Rabi model with a Kerr term: lowest level of a sector

A doublet (σz = ±1, σ₊ = σ₋† = |↑⟩⟨↓|) couples to an untruncated oscillator a. In units of a's quantum,
H = a†a + σz + 0.02a†²a² + 0.4(a + a†)(σ₊ + σ₋).
Enclose the lowest energy E among the states that H connects to |0,↓⟩ (no quanta).

Bounds are rounded outwards (lower ones down, upper ones up). Gaps, misses and percentage errors come from the printed numbers.

aσ₊ annihilates |0,↓⟩, and a†σ₊ and a†σ₋ alternately generate |0,↓⟩, |1,↑⟩, |2,↓⟩, |3,↑⟩, |4,↓⟩, …. In this chain d(n) = ⟨n|H|n⟩ and β(n) = ⟨n−1|H|n⟩², counting sites from 0.
|2j,↓⟩: d(2j) = 2j − 1 + 0.02(2j)(2j−1) = 0.08j² + 1.96j − 1, β(2j) = 0.16(2j).
|2j+1,↑⟩: d(2j+1) = (2j+1) + 1 + 0.02(2j+1)(2j) = 0.08j² + 2.04j + 2, β(2j+1) = 0.16(2j+1).
Thus d = −1, 2, 1.04, 4.12, 3.24, 6.4, 5.6, 8.84, … and β = 0, 0.16, 0.32, 0.48, 0.64, 0.8, 0.96, 1.12, ….

For any weight q > 0, a link can lower the energy by at most qψ(n)² + (β/q)ψ(n−1)², by a completed square. So H ≥ diag R, with R(n) = d(n) − q(n) − β(n+1)/q(n+1) and q(0) = 0. The weights q(2j) = 2j and q(2j+1) = 1.25(2j+1) give
R(2j) = 0.08j² + 1.96j − 1 − 2j − 0.128 = 0.08j² − 0.04j − 1.128,
R(2j+1) = 0.08j² + 2.04j + 2 − 1.25(2j+1) − 0.16 = 0.08j² − 0.46j + 0.59.
So R = −1.128, 0.59, −1.088, 0.21, −0.888, … and E ≥ R(0) = −1.128.

Now keep sites 0 to 3 exact. For the tail, q(2j) = 0.8(2j) and q(2j+1) = 0.8(2j+1) give
R(2j) = 0.08j² + 1.96j − 1 − 0.8(2j) − 0.2 = 0.08j² + 0.36j − 1.2,
R(2j+1) = 0.08j² + 2.04j + 2 − 0.8(2j+1) − 0.2 = 0.08j² + 0.44j + 1.
Beyond site 3, R(n) ≥ R(4) = −0.16 ≥ x = −1.0554, so there the pivots of H − x, eliminated inwards by p(n) = d(n) − x − β(n+1)/p(n+1), are at least q(n). From q(4) = 3.2, rounding down:
p(3): 5.1754 − 0.64/3.2 → 4.9754
p(2): 2.0954 − 0.48/4.9754 → 1.9989
p(1): 3.0554 − 0.32/1.9989 → 2.8953
p(0): 0.0554 − 0.16/2.8953 → 0.0001
All are positive, so E ≥ −1.0554. The state ψ = (100, −14, 4, −1) has Σψ² = 10213 and Σdψ² = −10000 + 392 + 16.64 + 4.12 = −9587.24, and the links subtract 2(1400√0.16 + 56√0.32 + 4√0.48) ≥ 1188.8, so ⟨H⟩ ≤ (−9587.24 − 1188.8)/10213 ≤ −1.0551.

The coupling lowers the level by S = d(0) − E ≈ 0.0553. Each row is a separate certificate, whose pivots keep more digits than the worked ones.
last site kept | lower (pivots) | upper (chain cut there) | gap/S | time
1 | −1.0561 | −1.0524 | 0.067 | 3 ms
2 | −1.05543 | −1.05512 | 0.0056 | 3 ms
3 | −1.0552646 | −1.0552589 | 1.0e-4 | 3 ms
4 | −1.05526325 | −1.05526304 | 3.8e-6 | 4 ms
5 | −1.0552631530 | −1.0552631498 | 5.8e-8 | 4 ms

The bound −1.128 misses by 132% of S, of which 44% is ⟨R⟩ − R(0) and 56% the dropped squares. Uncertified, ⟨a†a⟩ ≈ 0.0218 and ⟨σz⟩ ≈ −0.963.

Second-order perturbation theory about site 0 gives −1 − 0.16/3 ≈ −1.053333, which is too high by 3.5% of S. Fourth order adds (0.16/3²)(0.16/3 − 0.32/2.04) ≈ −0.001841, and the sum, −1.055174, is too high by 0.16% of S. Without the odd links (rotating-wave approximation) the lowest level is the unpaired |0,↓⟩, at −1, which is too high by 100% of S.

With the couplings scaled by λ, new round weights, and the miss and S taken from each row's upper bound:
λ | bound from the least R | E | its miss/S
0.25 | −1.00800 | [−1.00335, −1.00334] | 140%
0.5 | −1.0320 | [−1.0135, −1.0134] | 139%
1.5 | −1.288 | [−1.131, −1.130] | 122%
2 | −1.512 | [−1.250, −1.249] | 106%
3 | −2.152 | [−1.702, −1.701] | 64%